A sum of squares for a Heisenberg magnet on a graph of five sites and five bonds

Site i has spin sᵢ and spin vector Sᵢ (ħ = 1). Enclose the lowest eigenvalue E₀ of
  (a) H = S₁·S₂ + S₂·S₃ + S₂·S₄ + S₃·S₄ + S₄·S₅, with all spins 1/2
  (b) H = 2S₁·S₂ + S₂·S₃ + S₂·S₄ + S₃·S₄ + 2S₄·S₅, with all spins 1/2
  (c) H = 3S₁·S₂ + 2S₂·S₃ + 2S₂·S₄ + 2S₃·S₄ + 3S₄·S₅, with all spins 1/2

Bounds are rounded outwards (lower ones down, upper ones up). Percentages come from the rounded numbers as printed.

(a) The aim is to write the energy as a constant plus squares A†A, whose means cannot be negative. Write [i j] for 4Sᵢ·Sⱼ. For spins ½, [i j]² = 3 − 2[i j] and [i j][j k] + [j k][i j] = 2[i k]. H is unchanged by the site permutation (1 5)(2 4). Average the ground state over the group that this generates, and write ≃ between operators that then have equal means. Let K = 4H ≃ 2[1 2] + 2[2 3] + [2 4], and take
  A₁ = 3 + [2 3] − [2 5] − 2[3 5]
    A₁² = 27 + 8[2 3] − 12[2 5] − 22[3 5] ≃ 27 + 8[2 3] − 12[1 4] − 22[1 3]
  A₂ = 13 + 4[1 2] + 3[2 3] + 2[2 4]
    A₂² = 256 + 72[1 2] + 60[2 3] + 44[2 4] + 24[1 3] + 16[1 4] + 12[3 4] ≃ 256 + 72[1 2] + 72[2 3] + 44[2 4] + 24[1 3] + 16[1 4]
Let W = A₁² + A₂², and compare it with the energy term by term:
operator | coefficient in W | in 40K
[1 2] | 72 | 80
[2 3] | 8 + 72 = 80 | 80
[2 4] | 44 | 40
[1 4] | −12 + 16 = 4 | 0
[1 3] | −22 + 24 = 2 | 0
1 | 27 + 256 = 283 | 0
So 40K ≃ W − 283 + 8[1 2] − 4[2 4] − 4[1 4] − 2[1 3]. As ⟨W⟩ ≥ 0 and each bracket is −3 or 1, 4E₀ ≥ (−283 − 24 − 4 − 4 − 2)/40 = −7.925.

For an upper bound, take −a + b − c, where a = (1,2)(3,4), b = (1,2)(4,5), c = (2,3)(4,5) are products of singlets (↑↓ − ↓↑)/√2, with the free spin up. Between two of them, Sᵢ·Sⱼ is −3/4 or 3/4 times the overlap if their bonds link i to j in an odd or even number of steps, and otherwise 0. So
  ⟨a|H|a⟩ = (3/4)(−1 − 1) = −3/2
  ⟨a|b⟩ = −1/2, ⟨a|H|b⟩ = (−3/8)(−1 − 1 − 1) = 9/8
  ⟨a|c⟩ = 1/4, ⟨a|H|c⟩ = (3/16)(−1 − 1 + 1 − 1 − 1) = −9/16
  ⟨b|H|b⟩ = (3/4)(−1 − 1) = −3/2
  ⟨b|c⟩ = −1/2, ⟨b|H|c⟩ = (−3/8)(−1 − 1 − 1) = 9/8
  ⟨c|H|c⟩ = (3/4)(−1 − 1) = −3/2
and ⟨H⟩ = [−3/2 − 2·(9/8) + 2·(−9/16) − 3/2 − 2·(9/8) − 3/2]/[1 − 2·(−1/2) + 2·(1/4) + 1 − 2·(−1/2) + 1] = −81/44 ≤ −1.8409.

Hence −1.9813 ≤ E₀ ≤ −1.8409, a gap of 7.6% of the trial energy's depth below the spectrum's mean (at 0). Numerically (uncertified) E₀ ≈ −1.8680, so the lower bound has 81% of the slack.

(b) Average as before. Let K = 4H ≃ 4[1 2] + 2[2 3] + [2 4], and take
  A₁ = 13 + 4[1 2] − 2[1 3] − [1 4]
    A₁² = 232 + 72[1 2] − 60[1 3] − 28[1 4] − 16[2 3] − 8[2 4] + 4[3 4] ≃ 232 + 72[1 2] − 60[1 3] − 28[1 4] − 12[2 3] − 8[2 4]
  A₂ = 13 + 4[1 2] + 2[2 3] + [2 4]
    A₂² = 232 + 72[1 2] + 44[2 3] + 24[2 4] + 16[1 3] + 8[1 4] + 4[3 4] ≃ 232 + 72[1 2] + 48[2 3] + 24[2 4] + 16[1 3] + 8[1 4]
Let W = A₁² + 4A₂²:
operator | in W | in 90K
[1 2] | 72 + 4·72 = 360 | 360
[2 3] | −12 + 4·48 = 180 | 180
[2 4] | −8 + 4·24 = 88 | 90
[1 3] | −60 + 4·16 = 4 | 0
[1 4] | −28 + 4·8 = 4 | 0
1 | 232 + 4·232 = 1160 | 0
So 90K ≃ W − 1160 + 2[2 4] − 4[1 3] − 4[1 4]. Thus 4E₀ ≥ (−1160 − 6 − 4 − 4)/90 = −587/45 ≥ −13.0445.

For an upper bound, take −a + 3b − c, where a = (1,2)(3,4), b = (1,2)(4,5), c = (2,3)(4,5). So
  ⟨a|H|a⟩ = (3/4)(−2 − 1) = −9/4
  ⟨a|b⟩ = −1/2, ⟨a|H|b⟩ = (−3/8)(−2 − 1 − 2) = 15/8
  ⟨a|c⟩ = 1/4, ⟨a|H|c⟩ = (3/16)(−2 − 1 + 1 − 1 − 2) = −15/16
  ⟨b|H|b⟩ = (3/4)(−2 − 2) = −3
  ⟨b|c⟩ = −1/2, ⟨b|H|c⟩ = (−3/8)(−2 − 1 − 2) = 15/8
  ⟨c|H|c⟩ = (3/4)(−1 − 2) = −9/4
and ⟨H⟩ = [−9/4 − 6·(15/8) + 2·(−15/16) + 9·(−3) − 6·(15/8) − 9/4]/[1 − 6·(−1/2) + 2·(1/4) + 9 − 6·(−1/2) + 1] = −447/140 ≤ −3.1928.

Hence −3.2612 ≤ E₀ ≤ −3.1928, a gap of 2.1% of the trial energy's depth below the spectrum's mean (at 0). Numerically E₀ ≈ −3.2190, so the lower bound has 62% of the slack.

(c) Average as before. Let K = 4H ≃ 6[1 2] + 4[2 3] + 2[2 4], and take
  A₁ = 10 + [2 4] + 2[3 4] + 3[4 5]
    A₁² = 142 + 18[2 4] + 32[3 4] + 42[4 5] + 4[2 3] + 6[2 5] + 12[3 5] ≃ 142 + 18[2 4] + 36[2 3] + 42[1 2] + 6[1 4] + 12[1 3]
  A₂ = 11 − [2 5] − 3[3 5] + 3[4 5]
    A₂² = 178 − 24[2 5] − 84[3 5] + 48[4 5] + 6[2 3] − 6[2 4] − 18[3 4] ≃ 178 − 24[1 4] − 84[1 3] + 48[1 2] − 12[2 3] − 6[2 4]
Let W = 7A₁² + A₂²:
operator | in W | in 60K
[1 2] | 7·42 + 48 = 342 | 360
[2 3] | 7·36 − 12 = 240 | 240
[2 4] | 7·18 − 6 = 120 | 120
[1 4] | 7·6 − 24 = 18 | 0
[1 3] | 7·12 − 84 = 0 | 0
1 | 7·142 + 178 = 1172 | 0
So 60K ≃ W − 1172 + 18[1 2] − 18[1 4]. Thus 4E₀ ≥ (−1172 − 54 − 18)/60 = −311/15 ≥ −20.7334.

For an upper bound, take −a + 2b − c, where a = (1,2)(3,4), b = (1,2)(4,5), c = (2,3)(4,5). So
  ⟨a|H|a⟩ = (3/4)(−3 − 2) = −15/4
  ⟨a|b⟩ = −1/2, ⟨a|H|b⟩ = (−3/8)(−3 − 2 − 3) = 3
  ⟨a|c⟩ = 1/4, ⟨a|H|c⟩ = (3/16)(−3 − 2 + 2 − 2 − 3) = −3/2
  ⟨b|H|b⟩ = (3/4)(−3 − 3) = −9/2
  ⟨b|c⟩ = −1/2, ⟨b|H|c⟩ = (−3/8)(−3 − 2 − 3) = 3
  ⟨c|H|c⟩ = (3/4)(−2 − 3) = −15/4
and ⟨H⟩ = [−15/4 − 4·3 + 2·(−3/2) + 4·(−9/2) − 4·3 − 15/4]/[1 − 4·(−1/2) + 2·(1/4) + 4 − 4·(−1/2) + 1] = −5.

Hence −5.1834 ≤ E₀ ≤ −5, a gap of 3.7% of the trial energy's depth below the spectrum's mean (at 0). Numerically E₀ ≈ −5.0541, so the lower bound has 71% of the slack.